Bose–Hubbard model on the checkerboard lattice at filling 1

Each site of the infinite checkerboard lattice (a square lattice with both diagonals in every second square) holds any number of bosons, n = b†b. A site has 4 square bonds and 2 diagonal bonds.
H = −Σ_square K_ij − Σ_diagonal K_ij + Σ u_i, with K_ij = b_i†b_j + h.c. and u = 3n(n − 1).
Bound e, the lowest energy per site at mean density ⟨n⟩ = 1.

Bounds and percentage ranges are rounded outwards (lower ends down, upper ends up). Gaps and other percentages come from the printed numbers.

Anderson's bound writes H as a sum of overlapping cluster Hamiltonians h, each at least its lowest level. A chemical potential handles the density: replacing u by v = u + n shifts e by 1. Each h conserves N = Σ n, so small N can be diagonalized (levels at or near the minimum are rounded down, to certified floors). For the tail of large N, h is bounded by a sum of one-site floors, since ±K_ij ≤ n_i + n_j.
A square bond has h = −K₁₂ + (1/6)(v₁ + v₂). On |1, 1⟩, |2, 0⟩ (symmetrized) it is [1/3, −2; −2, 4/3]. For N = 0…4 the lowest levels are 0, −0.833, −1.2283, −1.146, −0.581. For whole n the floor is 0.5n² − (4/3)n ≥ n − 8/3 on each end, so h ≥ N − 16/3, which is at least −0.3334 from N = 5 on.
A diagonal bond has the same h as a square bond.
So e ≥ −1 + 2 × (−1.2283) − 1.2283 ≥ −4.685.

For the star of bonds around a site, let h be 0.56u + 0.58n at the centre, plus the mean of 0.29u + 0.77n − 2K over its 4 square neighbours, plus the mean of 0.15u + 0.38n − K over its 2 diagonal neighbours. For N = 0…10 the lowest levels are 0, −0.854, −1.381, −1.754, −2.016, −2.184, −2.2659, −2.2666, −2.188, −2.03, −1.795, and none is below −1.484 from there to N = 15. For whole n the floor is 1.68n² − 4.1n ≥ 0.6n − 3.02 on the centre, 0.2175n² − 0.525n ≥ 0.6n − 1.4175 on each of 4 tips and 0.225n² − 0.535n ≥ 0.6n − 1.38 on each of 2 tips, so h ≥ 0.6N − 11.45, which is at least −1.85 from N = 16 on. The stars add up to H with u replaced by u + 1.73n, so e ≥ −1.73 − 2.2666 ≥ −3.997.

Trial states bound e from above. The best Gutzwiller product of one-site states that was found has probabilities P(0), P(1), … ≈ 0.262, 0.506, 0.202, 0.028, 0.002, <0.001, … with |⟨b⟩| = 0.96. From its unrounded amplitudes, on-site energy 1.771 and hopping −5.532 give e ≤ −3.761. Products of clusters of 2 sites, holding 1/4 of the square bonds, give −3.768. Those of 3 sites, holding 1/3 of the square bonds and 1/3 of the diagonal bonds, give −3.778. Those of 4 sites, holding 1/2 of the square bonds and 1/2 of the diagonal bonds, give −3.792.

In the table, a cluster's bonds first have equal weights within a class, each with its share of its ends. Then each u, n and bond gets its own weight. The chemical potential is optimized for every entry. Sectors up to the listed N (lower for a row's smaller clusters) are certified one by one, on symmetric states, which hold the lowest level by Perron–Frobenius. A star's rim is the bonds among its tips. A 4-clique is four mutually bonded sites. Gaps from the reweighted bounds to −3.792 are relative to T = 5.53, the size of the hopping energy in the cluster product.
clusters | sites | N ≤ | states in the largest sector | e ≥ (equal) | e ≥ (reweighted) | gap | seconds
bonds | 2, 2 | 24 | 13 | −4.685 | −4.685 | 16% | 0.2
triangles | 3 | 8 | 25 | −4.344 | −4.344 | 10% | 0.08
4-rings + diagonal bonds | 4, 2 | 10 | 47 | −4.369 | −4.340 | 9.9% | 0.1
4-cliques | 4 | 10 | 47 | −4.187 | −4.187 | 7.1% | 0.06
stars | 7 | 17 | 5104 | −4.001 | −3.997 | 3.7% | 2
stars with their rims | 7 | 17 | 16597 | −4.037 | −3.997 | 3.7% | 5

Once averaged over the lattice's symmetries, a state has the same ⟨n⟩, ⟨u⟩ and ⟨K⟩ throughout each class, and reweighting exploits that. The optimum of the equally weighted stars has these uncertified averages:
part | averages | its best share of the class's u or K
α: 1 site of degree 6 | ⟨n⟩ = 1.00, ⟨u⟩ = 1.68 | 0.56
β: 4 sites of degree 1 | ⟨n⟩ = 1.00, ⟨u⟩ = 1.55 | 0.29
γ: 2 sites of degree 1 | ⟨n⟩ = 1.00, ⟨u⟩ = 1.55 | 0.15
4 square bonds α–β | ⟨K⟩ = 1.87 | 1.00
2 diagonal bonds α–γ | ⟨K⟩ = 1.87 | 1.00
After reweighting, ⟨u⟩ = 1.62 on sites, ⟨K⟩ = 1.87 on square bonds and ⟨K⟩ = 1.87 on diagonal bonds. Leaving the weights of n or of u unoptimized gives −3.997 or −4.001. With all weights free, also making equivalent sites agree on every P(n) up to n = 4 adds nothing visible. At the reweighted optimum (−3.997) the 7-site cluster has N = 7, and P(n) ≈ 0.246, 0.531, 0.201, 0.021, 0.001, <0.001, … on a site of degree 6, against 0.259, 0.511, 0.202, 0.026, 0.002, <0.001, … in the cluster product. Thus −3.997 ≤ e ≤ −3.792, and the Gutzwiller bound is too high by 0.56% to 4.3% of T.

With the hopping scaled by s, using reweighted stars:
s | e ≥ | Gutzwiller e ≤ | its largest |⟨b⟩|
1/4 | −0.272 | −0.124 | 0.67
1/2 | −1.316 | −1.133 | 0.89
3/4 | −2.616 | −2.403 | 0.94
5/4 | −5.415 | −5.161 | 0.97
3/2 | −6.856 | −6.586 | 0.98
2 | −9.773 | −9.481 | 0.99
As e is concave in s, the true hopping energy at s = 1 is at least (−9.773 + 3.792)/1 = −5.981 and at most (−3.792 + 1.316)/0.5 = −4.952.